The best shape of cluster for the spinless t–V model on the Union Jack lattice at n = 1/3

Spinless fermions move on an infinite two-dimensional lattice with sites A and B in each cell. Each cell's bonds, with the far end's cell offset in brackets, are of two types:
  α (half-diagonals): A–B, B–A(1,0), B–A(0,1), B–A(1,1)
  β (sides): A–A(1,0), A–A(0,1)
Coordination numbers are 8 for A, and 4 for B.

  H = Σ_bonds [−t T_ij + V n_i n_j],

with T_ij = c†_i c_j + h.c. and n_i = c†_i c_i. Here t = 1 and V = 6. There are n = 1/3 fermions per site, or 2/3 per cell, and e is the ground-state energy per site.

Which of these clusters of five sites gives the highest lower bound on e? Sites are named by position, so B10 is site B of cell (1,0).
  (a) A00 A01 B01 A12 A22
  (b) A00 B00 B02 A11 A12
  (c) A01 A02 B10 A11 B11
  (d) B00 A01 A02 B02 A11
  (e) A01 B01 B10 A11 B11
  (f) A01 B01 B10 A11 A12
  (g) B00 A01 B01 B10 A11
  (h) A00 B00 A01 B01 A11
  (i) A00 B00 A01 A10 A11

Bounds are rounded outwards (lower ones down, upper ones up). Gaps come from the printed numbers.

Averaging a ground state over the lattice's symmetries keeps its energy and gives equivalent terms equal means. So if a cluster operator h has the same total coefficient, for each type of term, as one cell of H − μ Σ n_i, then 2e − (2/3)μ = ⟨h⟩, which is at least the lowest level λ of h over all sectors of particle number. Each bound has its own best μ, and a cluster's means refer to a mixture of the lowest states of h with the right density. A cell has four α bonds and two β bonds, so with the sites numbered as listed, equal weights are:
cluster | bonds | shape | weight of a bond (α, β) | of a site (A, B)
(a) | α 23 34, β 12 45 | path | 2, 1 | 1/4, 1
(b) | α 12 24 35, β 45 | path | 4/3, 2 | 1/3, 1/2
(c) | α 34 45, β 12 14 | tree | 2, 1 | 1/3, 1/2
(d) | α 12 15 34, β 23 25 | triangle, two dangling sites | 4/3, 1 | 1/3, 1/2
(e) | α 12 24 34 45, β 14 | triangle, two dangling sites | 1, 2 | 1/2, 1/3
(f) | α 12 24 25 34, β 14 45 | two triangles, one dangling site | 1, 1 | 1/3, 1/2
(g) | α 12 15 23 35 45, β 25 | two triangles, one dangling site | 4/5, 2 | 1/2, 1/3
(h) | α 12 23 25 34 45, β 13 35 | three triangles | 4/5, 1 | 1/3, 1/2
(i) | α 12 23 24 25, β 13 14 35 45 | four triangles | 1, 1/2 | 1/4, 1

Upper bounds come from trial states. Uncorrelated sites, filled at random, have energy 2. A Hartree–Fock state in a tripled cell (densities that differ by up to 0.44 on equivalent sites) gives e ≤ −0.2233. Separate strips holding 13/15 of the bonds, in matrix-product states of bond dimension 50, give e ≤ −0.1815. Large domains of trial states with densities 1/4 and 1/2 give e ≤ −0.2666. A gap is the distance from a lower bound to −0.2666, relative to the energy 2 + 0.2666 = 2.2666 gained over the uncorrelated sites.

Each bound is at its best μ. N lists the particle numbers in one optimal mixture, with uncertified probabilities.
cluster | equal weights | optimized weights | gap | N | seconds
(a) | −1.5449 | −1.5448 | 56% | 1 (0.07), 2 (0.93) | <0.1
(b) | −1.6258 | −1.5362 | 56% | 1 (0.32), 2 (0.68) | <0.1
(c) | −1.6123 | −1.3564 | 48% | 1 (0.448), 2 (0.436), 3 (0.116) | <0.1
(d) | −1.5696 | −1.4319 | 51% | 1 (0.40), 2 (0.60) | <0.1
(e) | −1.2595 | −0.9973 | 32% | 1 (0.64), 3 (0.36) | <0.1
(f) | −1.1430 | −0.9121 | 28% | 1 (0.577), 2 (0.327), 3 (0.096) | <0.1
(g) | −1.1522 | −0.9971 | 32% | 1 (0.64), 3 (0.36) | <0.1
(h) | −1.0335 | −0.8533 | 26% | 1 (0.49), 2 (0.51) | <0.1
(i) | −1.2161 | −1.2161 | 42% | 1 | <0.1

Cluster (h) is best either way. More bonds do not settle it: (i) has 8, against 7 in (h). Reweighting helps (e) most, by 0.2622.

The weights of (a), at μ = −0.76, round to
  h = −4(T_23 + T_34)/2 − 2(T_12 + T_45)/2 + 24(n_2 n_3 + n_3 n_4)/2 + 12(n_1 n_2 + n_4 n_5)/2 + 0.42(n_1 + n_5)/2 + 0.34(n_2 + n_4)/2 + 0.76 n_3.
With 0, 1, 2, … fermions the lowest levels are about 0.00, −2.582, −2.583, −0.21, 11.71, 37.52. The proved minimum gives e ≥ [−2.5830 − 0.76 × 2/3]/2 ≥ −1.5449. A separate certificate, not shown, has less rounded coefficients, and its own minimum over all particle numbers gives −1.5448.

The weights of (f), at μ = 2.89, round to
  h = −0.56(T_12 + T_25)/2 + 0.07 T_24 − 3.51 T_34 − 2(T_14 + T_45)/2 + 5.22(n_1 n_2 + n_2 n_5)/2 + 19.7 n_2 n_4 − 0.92 n_3 n_4 + 12(n_1 n_4 + n_4 n_5)/2 − 3.08(n_1 + n_5)/2 + 0.19 n_4 − 3.53 n_2 + 0.64 n_3.
The levels are about 0.00, −3.749, −3.753, −3.754, −1.22, 30.22. The proved minimum gives e ≥ [−3.7537 + 2.89 × 2/3]/2 ≥ −0.9136. A separate certificate with less rounded coefficients gives −0.9121.

For (h), at μ = 2.96, h is the sum over rows of the coefficient times the average of the operators.
operators | equal share | mean at equal shares (uncertified) | optimized coefficient, rounded
T_ij on α bonds, total −4:
  T_12 | 1/5 | 0.65 | −0.12
  T_23 | 1/5 | 0.37 | −0.8
  T_25 | 1/5 | 0.26 | −0.92
  T_34 | 1/5 | 0.31 | −1.4
  T_45 | 1/5 | 0.54 | −0.76
T_ij on β bonds, total −2:
  T_13 | 1/2 | 0.33 | −2.63
  T_35 | 1/2 | 0.31 | 0.63
n_i n_j on α bonds, total 24:
  n_1 n_2 | 1/5 | 0.001 | 1.4
  n_2 n_3 | 1/5 | 0.01 | 7.56
  n_2 n_5 | 1/5 | 0.01 | 4.47
  n_3 n_4 | 1/5 | 0.02 | 5.93
  n_4 n_5 | 1/5 | 0.01 | 4.64
n_i n_j on β bonds, total 12:
  n_1 n_3 | 1/2 | 0.01 | −0.43
  n_3 n_5 | 1/2 | 0.002 | 12.43
n_i on A, total −2.96:
  n_1 | 1/3 | 0.38 | 0.36
  n_3 | 1/3 | 0.17 | −0.61
  n_5 | 1/3 | 0.20 | −2.71
n_i on B, total −2.96:
  n_2 | 1/2 | 0.32 | −1.84
  n_4 | 1/2 | 0.51 | −1.12
The levels are about 0.00, −3.682, −3.679, −2.45, 4.66, 30.08. The proved minimum gives e ≥ [−3.6821 + 2.96 × 2/3]/2 ≥ −0.8544. A separate certificate with less rounded coefficients gives −0.8533. Equal weights let ⟨T_12⟩ exceed ⟨T_25⟩ by 0.39, and the optimum brings both to about 0.37.

The gap 0.5867 of (h) splits among the terms of H by the difference of their uncertified means:
term | coefficient per site | mean in the bound | in the best trial state | part of the gap
T_ij on α bonds | −2 | 0.3696 | 0.1904 | 0.358
T_ij on β bonds | −1 | 0.2804 | 0.0718 | 0.209
n_i n_j on α bonds | 12 | 0.0121 | 0.0129 | 0.010
n_i n_j on β bonds | 6 | 0.0034 | 0.0051 | 0.010

Two shapes can share H, each adding its own λ. Pairing (h) with (g) gives −0.8427, with (i) −0.8477 and with (e) −0.8482, and pairing it with (a), (b), (c), (d) or (f) gains nothing at this precision.

Result: −0.8427 ≤ e ≤ −0.2666, a gap of 25%. The lower bound comes from pairing (h) with (g), by a separate certificate that is not shown. The best single-domain mean-field energy found, −0.2233, is too high by 0.0433 to 0.6194.

With V tripled, the optimized bounds become (a) −1.4804, (b) −1.4773, (c) −1.2901, (d) −1.3696, (e) −0.9339, (f) −0.7819, (g) −0.9339, (h) −0.7295 and (i) −1.2161, so the lead is unchanged.